Adsorbed layer on the centred rectangular lattice, with V₁, V₂, V₃ and Y

The infinite centred rectangular lattice consists of the integer points (x, y) with x + y even, with metric R² = x² + 2y². Each site has an occupation n = 0 or 1, and H = Σ V nᵢnⱼ + Σ Y nᵢnⱼnₖnₗ, counting each pair once, with couplings labelled by symmetry class. The particles model adatoms on the long-bridge sites of a bcc(110) face, ignoring any lower symmetry of the substrate. Y acts on every image of the rhombus (1,−1), (0,0), (2,0), (1,1) (1 per site).

class | R² | example | pairs per site
1 | 3 | (0,0) to (1,1) | 2
2 | 4 | (0,0) to (2,0) | 1
3 | 8 | (0,0) to (0,2) | 1

Bound the least energy per site E₀ at each coverage θ from 0 to 1, for (V₁, V₂, V₃, Y) = (6, 4, 1, 1), (5, 4, 2, −1), (12, 8, 3, −3), (5, 1, 4, 1), (4, 1, 2, −1), (20, 7, −5, 4), (8, 6, 4, 1), (8, 3, 3, 1), (3, −1, 1, 1) and (6, 1, 2, −2).

With spatial averages θ = ⟨n⟩, P = ⟨nᵢnⱼ⟩ and U = ⟨nᵢnⱼnₖnₗ⟩, the energy per site is E = 2V₁P₁ + V₂P₂ + V₃P₃ + YU. An inequality that holds in every state of a small cluster can be averaged over all the cluster's symmetry images. That makes it a linear constraint on these moments in any configuration, periodic or not. Below, a, b, c, … are the values on a cluster's sites, in order, and brackets give the classes of their pairs. Coexisting domains of two structures attain the chord between their points (θ, E). Kanamori's method proves a chord to be E₀ by writing E minus the chord as a sum of nonnegative terms.

For (6, 4, 1, 1), E = 12P₁ + 4P₂ + P₃ + U. A search of periodic cells suggests these structures, with moments (θ, P₁, P₂, P₃, U):
I: the empty lattice; (0, 0, 0, 0, 0); E = 0
II: particles only at (0,0), with periods (2,2), (2,−2) (4-site cell); (1/4, 0, 0, 0, 0); E = 0
III: particles only where x ≡ 0 mod 3 (3-site cell); (1/3, 0, 0, 1/3, 0); E = 1/3
IV: particles only where x ≡ 0 mod 2 (2-site cell); (1/2, 0, 1/2, 1/2, 0); E = 5/2
V: vacancies only where x ≡ 0 mod 3 (3-site cell); (2/3, 1/3, 1/3, 2/3, 0); E = 6
VI: vacancies only at (0,0), with periods (2,2), (2,−2) (4-site cell); (3/4, 1/2, 1/2, 1/2, 0); E = 17/2
VII: the full lattice; (1, 1, 1, 1, 1); E = 18

Chord I–II is exact, as E = 12P₁ + 4P₂ + P₃ + U ≥ 0.
On the rhombus a (1,−1), b (0,0), c (2,0), d (1,1) [ab, ac, bd, cd in class 1; bc in 2; ad in 3], the integer N = a+b+c+d has ⟨N⟩ = 4θ and ⟨N²⟩ = 4θ + 8P₁ + 2P₂ + 2P₃, so (N−1)(N−2) ≥ 0 gives L₁ = 1 − 4θ + 4P₁ + P₂ + P₃ ≥ 0.
Chord II–III is exact, as E − (4θ − 1) = L₁ + 8P₁ + 3P₂ + U ≥ 0.
On the triangle a (0,0), b (2,0), c (1,1) [ac, bc in 1; ab in 2], (a+b+c−1)(a+b+c−2) ≥ 0 gives L₂ = 1 − 3θ + 2P₁ + P₂ ≥ 0.
Chord III–IV is exact, as E − (13θ − 4) = L₁ + 3L₂ + 2P₁ + U ≥ 0.
On (0,0), (1,1) [in class 1], L₃ = ⟨(1−a)(1−b)⟩ = 1 − 2θ + P₁ ≥ 0.
On the sites of L₁, N = a+b+c+d has ⟨N⟩ = 4θ and ⟨N²⟩ = 4θ + 8P₁ + 2P₂ + 2P₃, so (N−2)(N−3) ≥ 0 gives L₄ = 3 − 8θ + 4P₁ + P₂ + P₃ ≥ 0.
Chord IV–V is exact, as E − (21θ − 8) = 3L₂ + 2L₃ + L₄ + U ≥ 0.
On (0,0), (2,0) [in class 2], L₅ = ⟨(1−a)(1−b)⟩ = 1 − 2θ + P₂ ≥ 0.
Chord V–VI is exact, as E − (30θ − 14) = 8L₃ + L₄ + 3L₅ + U ≥ 0.
On (0,0), (0,2) [in class 3], L₆ = ⟨(1−a)(1−b)⟩ = 1 − 2θ + P₃ ≥ 0.
On the rhombus a (1,−1), b (0,0), c (2,0), d (1,1), add these lines, whose means follow the arrows:
  2(a + b + c + d) → 8θ
  −(ab + ac + bd + cd) → −4P₁
  −4bc → −4P₂
  −4ad → −4P₃
  4abcd → 4U
Over 2⁴ states the least sum is 0, so L₇ = 2θ − P₁ − P₂ − P₃ + U ≥ 0.
Chord VI–VII is exact, as E − (38θ − 20) = 13L₃ + 5L₅ + 2L₆ + L₇ ≥ 0.

So at chemical potential μ the ground state has θ = 1/4 for 0 < μ < 4, θ = 1/3 for 4 < μ < 13, θ = 1/2 for 13 < μ < 21, θ = 2/3 for 21 < μ < 30 and θ = 3/4 for 30 < μ < 38. A linear program at fixed θ also bounds E₀, starting from the range that the one-site moment leaves each term alone (Fréchet's inequalities). The table gives its bound at the θ of II, III, IV, V and VI as larger clusters are admitted, and the worst gap there, relative to the 29/16 by which IV beats a random arrangement with the same θ, which has E = 69/16.

θ | 1/4 | 1/3 | 1/2 | 2/3 | 3/4 | gap
each term alone (Fréchet) | 0 | 0 | 0 | 17/3 | 17/2 | 138%
plus L on ≤ 3 sites | 0 | 0 | 2 | 17/3 | 17/2 | 28%
plus L on ≤ 4 sites | 0 | 1/3 | 5/2 | 6 | 17/2 | 0

For (5, 4, 2, −1), E = 10P₁ + 4P₂ + 2P₃ − U. The candidates are:
I: θ = 0, E = 0
II: θ = 1/4, E = 0
III: θ = 1/3, E = 2/3
VIII: particles only where x − y ≡ 0 mod 4 (2-site cell); (1/2, 1/4, 0, 0, 0); E = 5/2
V: θ = 2/3, E = 6
VI: θ = 3/4, E = 8
VII: θ = 1, E = 15

On the sites of L₇, add:
  ab + ac + bd + cd → 4P₁
  −4abcd → −4U
Over 2⁴ states the least sum is 0, so L₈ = P₁ − U ≥ 0.
Chord I–II is exact, as E = L₈ + 9P₁ + 4P₂ + 2P₃ ≥ 0.
Chord II–III is exact, as E − (8θ − 2) = 2L₁ + L₈ + P₁ + 2P₂ ≥ 0.
On the rhombus a (1,−1), b (0,0), c (2,0), d (1,1) [ab, ac, bd, cd in 1; bc in 2; abcd in U], ⟨(1−b)(1−c)(1−d) + abc(1−d) + bcd(1−a) + (1−a)(1−b)(1−c)⟩ = 2 − 6θ + 4P₁ + 2P₂ − 2U, so L₉ = 1 − 3θ + 2P₁ + P₂ − U ≥ 0.
Chord III–VIII is exact, as E − (11θ − 3) = 2L₁ + L₉ + P₂ ≥ 0.
Chord VIII–V is exact, as E − (21θ − 8) = 2L₄ + L₅ + L₉ ≥ 0.
On the rhombus a (1,−1), b (0,0), c (2,0), d (1,1) [ab, ac, bd, cd in 1; bc in 2; ad in 3; abcd in U], L₁₀ = ⟨a(1−b)(1−c)(1−d) + (1−a)(1−c)(1−d) + (1−a)(1−b)(1−d) + (1−a)(1−b)(1−c)⟩ = 3 − 8θ + 4P₁ + P₂ + P₃ − U ≥ 0.
Chord V–VI is exact, as E − (24θ − 10) = 2L₃ + L₄ + 2L₅ + L₁₀ ≥ 0.
Chord VI–VII is exact, as E − (28θ − 13) = 6L₃ + 3L₅ + L₆ + L₁₀ ≥ 0.
So θ = 1/4 for 0 < μ < 8, θ = 1/3 for 8 < μ < 11, θ = 1/2 for 11 < μ < 21, θ = 2/3 for 21 < μ < 24 and θ = 3/4 for 24 < μ < 28.

For (12, 8, 3, −3), E = 24P₁ + 8P₂ + 3P₃ − 3U. The candidates are:
I: θ = 0, E = 0
II: θ = 1/4, E = 0
III: θ = 1/3, E = 1
IV: θ = 1/2, E = 11/2
V: θ = 2/3, E = 38/3
VII: θ = 1, E = 32

Chord I–II is exact, as E = 3L₈ + 21P₁ + 8P₂ + 3P₃ ≥ 0.
Chord II–III is exact, as E − (12θ − 3) = 3L₁ + 3L₈ + 9P₁ + 5P₂ ≥ 0.
Chord III–IV is exact, as E − (27θ − 8) = 3L₁ + 4L₂ + 2L₈ + L₉ ≥ 0.
Chord IV–V is exact, as E − (43θ − 16) = (4/3)L₂ + (11/3)L₄ + (2/3)L₇ + (11/3)L₉ ≥ 0.
Chord V–VII is exact, as E − (58θ − 26) = 12L₃ + 5L₅ + 3L₁₀ ≥ 0.
So θ = 1/4 for 0 < μ < 12, θ = 1/3 for 12 < μ < 27, θ = 1/2 for 27 < μ < 43 and θ = 2/3 for 43 < μ < 58.

For (5, 1, 4, 1), E = 10P₁ + P₂ + 4P₃ + U. The candidates are:
I: θ = 0, E = 0
II: θ = 1/4, E = 0
IX: particles only where y ≡ 0 mod 3 (3-site cell); (1/3, 0, 1/3, 0, 0); E = 1/3
IV: θ = 1/2, E = 5/2
X: vacancies only where y ≡ 0 mod 3 (3-site cell); (2/3, 1/3, 2/3, 1/3, 0); E = 16/3
VI: θ = 3/4, E = 15/2
VII: θ = 1, E = 16

Chord I–II is exact, as E = 10P₁ + P₂ + 4P₃ + U ≥ 0.
Chord II–IX is exact, as E − (4θ − 1) = L₁ + 6P₁ + 3P₃ + U ≥ 0.
On (0,0), (1,1), (0,2) [ab, bc in 1; ac in 3], (a+b+c−1)(a+b+c−2) ≥ 0 gives L₁₁ = 1 − 3θ + 2P₁ + P₃ ≥ 0.
Chord IX–IV is exact, as E − (13θ − 4) = L₁ + 3L₁₁ + U ≥ 0.
Chord IV–X is exact, as E − (17θ − 6) = L₄ + 3L₁₁ + U ≥ 0.
Chord X–VI is exact, as E − (26θ − 12) = 3L₃ + 2L₄ + 3L₆ + L₇ ≥ 0.
Chord VI–VII is exact, as E − (34θ − 18) = 11L₃ + 2L₅ + 5L₆ + L₇ ≥ 0.
So θ = 1/4 for 0 < μ < 4, θ = 1/3 for 4 < μ < 13, θ = 1/2 for 13 < μ < 17, θ = 2/3 for 17 < μ < 26 and θ = 3/4 for 26 < μ < 34.

For (4, 1, 2, −1), E = 8P₁ + P₂ + 2P₃ − U. The candidates are:
I: θ = 0, E = 0
II: θ = 1/4, E = 0
IX: θ = 1/3, E = 1/3
IV: θ = 1/2, E = 3/2
X: θ = 2/3, E = 4
VII: θ = 1, E = 10

Chord I–II is exact, as E = L₈ + 7P₁ + P₂ + 2P₃ ≥ 0.
Chord II–IX is exact, as E − (4θ − 1) = L₁ + L₈ + 3P₁ + P₃ ≥ 0.
Chord IX–IV is exact, as E − (7θ − 2) = L₁ + L₈ + L₁₁ + P₁ ≥ 0.
Chord IV–X is exact, as E − (15θ − 6) = 2L₃ + L₁₀ + L₁₁ ≥ 0.
Chord X–VII is exact, as E − (18θ − 8) = 4L₃ + L₆ + L₁₀ ≥ 0.
So θ = 1/4 for 0 < μ < 4, θ = 1/3 for 4 < μ < 7, θ = 1/2 for 7 < μ < 15 and θ = 2/3 for 15 < μ < 18.

For (20, 7, −5, 4), E = 40P₁ + 7P₂ − 5P₃ + 4U. The candidates are:
I: θ = 0, E = 0
III: θ = 1/3, E = −5/3
IV: θ = 1/2, E = 1
V: θ = 2/3, E = 37/3
VII: θ = 1, E = 46

On the sites of L₆, L₁₂ = ⟨b(1−a)⟩ = θ − P₃ ≥ 0.
Chord I–III is exact, as E + 5θ = 5L₁₂ + 40P₁ + 7P₂ + 4U ≥ 0.
Chord III–IV is exact, as E − (16θ − 7) = 7L₂ + 5L₁₂ + 26P₁ + 4U ≥ 0.
Chord IV–V is exact, as E − (68θ − 33) = 7L₂ + 26L₃ + 5L₁₂ + 4U ≥ 0.
Chord V–VII is exact, as E − (101θ − 55) = 44L₃ + 11L₅ + 4L₇ + L₁₂ ≥ 0.
So θ = 1/3 for −5 < μ < 16, θ = 1/2 for 16 < μ < 68 and θ = 2/3 for 68 < μ < 101.

For (8, 6, 4, 1), E = 16P₁ + 6P₂ + 4P₃ + U. The candidates are:
I: θ = 0, E = 0
II: θ = 1/4, E = 0
VIII: θ = 1/2, E = 4
VI: θ = 3/4, E = 13
VII: θ = 1, E = 27

Chord I–II is exact, as E = 16P₁ + 6P₂ + 4P₃ + U ≥ 0.
Chord II–VIII is exact, as E − (16θ − 4) = 4L₁ + 2P₂ + U ≥ 0.
Chord VIII–VI is exact, as E − (36θ − 14) = 4L₄ + 2L₅ + U ≥ 0.
Chord VI–VII is exact, as E − (56θ − 29) = 17L₃ + 7L₅ + 5L₆ + L₇ ≥ 0.
So θ = 1/4 for 0 < μ < 16, θ = 1/2 for 16 < μ < 36 and θ = 3/4 for 36 < μ < 56.

For (8, 3, 3, 1), E = 16P₁ + 3P₂ + 3P₃ + U. The candidates are:
I: θ = 0, E = 0
II: θ = 1/4, E = 0
IV: θ = 1/2, E = 3
VI: θ = 3/4, E = 11
VII: θ = 1, E = 23

Chord I–II is exact, as E = 16P₁ + 3P₂ + 3P₃ + U ≥ 0.
Chord II–IV is exact, as E − (12θ − 3) = 3L₁ + 4P₁ + U ≥ 0.
Chord IV–VI is exact, as E − (32θ − 13) = L₃ + 4L₄ + L₇ ≥ 0.
Chord VI–VII is exact, as E − (48θ − 25) = 17L₃ + 4L₅ + 4L₆ + L₇ ≥ 0.
So θ = 1/4 for 0 < μ < 12, θ = 1/2 for 12 < μ < 32 and θ = 3/4 for 32 < μ < 48.

For (3, −1, 1, 1), E = 6P₁ − P₂ + P₃ + U. The candidates are:
I: θ = 0, E = 0
IX: θ = 1/3, E = −1/3
IV: θ = 1/2, E = 0
X: θ = 2/3, E = 5/3
VII: θ = 1, E = 7

On the sites of L₅, L₁₃ = ⟨b(1−a)⟩ = θ − P₂ ≥ 0.
Chord I–IX is exact, as E + θ = L₁₃ + 6P₁ + P₃ + U ≥ 0.
Chord IX–IV is exact, as E − (2θ − 1) = L₁₁ + L₁₃ + 4P₁ + U ≥ 0.
Chord IV–X is exact, as E − (10θ − 5) = 4L₃ + L₁₁ + L₁₃ + U ≥ 0.
Chord X–VII is exact, as E − (16θ − 9) = 7L₃ + 2L₆ + L₇ ≥ 0.
So θ = 1/3 for −1 < μ < 2, θ = 1/2 for 2 < μ < 10 and θ = 2/3 for 10 < μ < 16.

For (6, 1, 2, −2), E = 12P₁ + P₂ + 2P₃ − 2U. The candidates are:
I: θ = 0, E = 0
II: θ = 1/4, E = 0
IX: θ = 1/3, E = 1/3
IV: θ = 1/2, E = 3/2
VII: θ = 1, E = 13

Chord I–II is exact, as E = 2L₈ + 10P₁ + P₂ + 2P₃ ≥ 0.
Chord II–IX is exact, as E − (4θ − 1) = L₁ + 2L₈ + 6P₁ + P₃ ≥ 0.
Chord IX–IV is exact, as E − (7θ − 2) = 2L₁ + 2L₈ + L₁₃ + 2P₁ ≥ 0.
Chord IV–VII is exact, as E − (23θ − 10) = 4L₃ + 2L₁₀ + L₁₃ ≥ 0.
So θ = 1/4 for 0 < μ < 4, θ = 1/3 for 4 < μ < 7 and θ = 1/2 for 7 < μ < 23.

The searches whose results were kept took 0.5 s.